Lower bounds from smaller clusters, for charges (+3, −4, +3, −2) of masses (3, 1.5, 1, 1) in a plane

Four point charges move in a continuous plane, with H = Σ pᵢ²/2mᵢ + Σᵢ<ⱼ qᵢqⱼ/rᵢⱼ and ħ = 1. Particles 1 to 4 have charges +3, −4, +3, −2 and masses 3, 1.5, 1, 1. E is the bottom of the spectrum, at zero total momentum. Labels such as 12 name groups of particles. Bound E by splitting H.

Bounds are rounded outwards (lower ones down, upper ones up). Gaps, and percentages of them, come from the printed numbers.

If H is split into pieces, E is at least the sum of their ground energies. An attraction −g/r with kinetic energy νk²/2, where the momentum k is conjugate to the separation, has the ground energy −2g²/ν. An isolated pair has ν = 1/mᵢ + 1/mⱼ:
attracting pairs | g | ν | energy alone
12 | 12 | 1 | −288
14 | 6 | 4/3 | −54
23 | 12 | 5/3 | −172.8
34 | 6 | 2 | −36

Drop the repulsions (13, 24) and divide each particle's kinetic energy equally among its attractions. Rounded down, the pairs get ν₁₂ = 0.5; ν₁₄ = 2/3; ν₂₃ = 5/6; ν₃₄ = 1, so E ≥ −2[144/0.5 + 36/(2/3) + 144/(5/6) + 36/1] = −1101.6. Better, particle 1 gives all to 12; 2 gives all to 12; 3 gives all to 23; 4 gives 0.5 to 14 and 0.5 to 34. Then ν₁₂ = ν₂₃ = 1; ν₁₄ = ν₃₄ = 0.5, and E ≥ −2[2 × 144/1 + 2 × 36/0.5] = −864.0.

At zero total momentum p₁ can be eliminated, and any combination Σcₙpₙ with cⱼ − cᵢ = 1 (and c₁ = 0) is conjugate to the separation of i and j. A semidefinite program picks
k₁₂ = p₂ + 0.56p₃ + 0.35p₄, ν₁₂ = 0.925
k₁₄ = 0.11p₂ + 0.23p₃ + p₄, ν₁₄ = 0.825
k₂₃ = −0.21p₂ + 0.79p₃ + 0.17p₄, ν₂₃ = 1.36
k₃₄ = −0.05p₂ − 0.39p₃ + 0.61p₄, ν₃₄ = 0.927
To three decimals, Σνk² is 0.997p₂² + 1.323p₃² + 1.323p₄² + 0.663p₂·p₃ + 0.675p₂·p₄ + 0.666p₃·p₄, and twice the kinetic energy is p₂² + 1.333p₃² + 1.333p₄² + 0.667p₂·p₃ + 0.667p₂·p₄ + 0.667p₃·p₄. Unrounded, the latter minus the former is positive semidefinite. So E ≥ −2[144/0.925 + 36/0.825 + 144/1.36 + 36/0.927] ≥ −688.1.

A triple can also keep part of a repulsion. Each takes a positive part of the kinetic form, which fixes its three ν (rounded here, with their shares of the isolated values; the rest of each is spent in triples that lack that pair). Its energy is at least inf (hφ)/φ for its Hamiltonian h and any φ > 0 (Barta). Here log φ is a polynomial of 255 terms in compactified distances, and Bernstein expansions verify the infimum. With optimized shares:
124: potential −3.6/r₁₂ − 6/r₁₄ + 5.44/r₂₄, with ν₁₂ = 0.2977 (30%), ν₁₄ = 0.8428 (63%), ν₂₄ = 0.4823 (29%). Its pair 12 alone would have −87.07, and the triple is above −94.37.
123: potential −8.4/r₁₂ − 10.08/r₂₃ + 9/r₁₃, with ν₁₂ = 0.7012 (70%), ν₂₃ = 1.2286 (74%), ν₁₃ = 0.6266 (47%). Its pair 12 alone would have −201.3, and the triple is above −220.95.
234: potential −1.92/r₂₃ − 6/r₃₄ + 2.56/r₂₄, with ν₂₃ = 0.4054 (24%), ν₃₄ = 1.5135 (76%), ν₂₄ = 0.4163 (25%). Its pair 34 alone would have −47.57, and the triple is above −49.00.
No attraction goes to 134. So E ≥ −94.37 − 220.95 − 49.00 ≥ −364.4.

From above, 200 correlated Gaussians give E ≤ −342.8, in ball arithmetic. Relative to that energy:
pieces | E ≥ | gap | seconds
pairs, equal shares | −1101.6 | 221% | –
pairs, tuned shares | −864.0 | 152% | –
pairs, mixed momenta | −688.1 | 101% | 0.03
triples | −364.4 | 6.3% | 190
Thus −364.4 ≤ E ≤ −342.8, from the row for triples. Triples close 94% of the gap that pairs leave.

The rest is uncertified. The triples' own trial energies add up to −359.8, so up to about 21% of their gap comes from bounding them, and the rest from the splitting. With the repulsions dropped, the best triples would give about −663. In the Gaussian state the repulsion is 109 (13) and 66.3 (24), or 51% of the pairs' gap of 345.3. Each triple's mean in that state exceeds its bound. The last column is the loss, relative to |E|, of the best splitting without that triple and its copies.
triple | mean | excess, over all copies | loss without it
124 | −86.29 | 8.08 | 10%
123 | −214.00 | 6.95 | 43%
234 | −42.51 | 6.49 | 4.3%

The relaxations' optimal ⟨1/r⟩, beside the Gaussian state's:
pairs | coupling | pairs' optimum | triples' optimum | Gaussians
12 | −12 | 51.9 | 43 | 45.0
13 | +9 | dropped | 12 | 12.1
14 | −6 | 29.1 | 13 | 9.46
23 | −12 | 35.3 | 18 | 16.4
24 | +8 | dropped | 8.7 | 8.29
34 | −6 | 25.9 | 14 | 11.3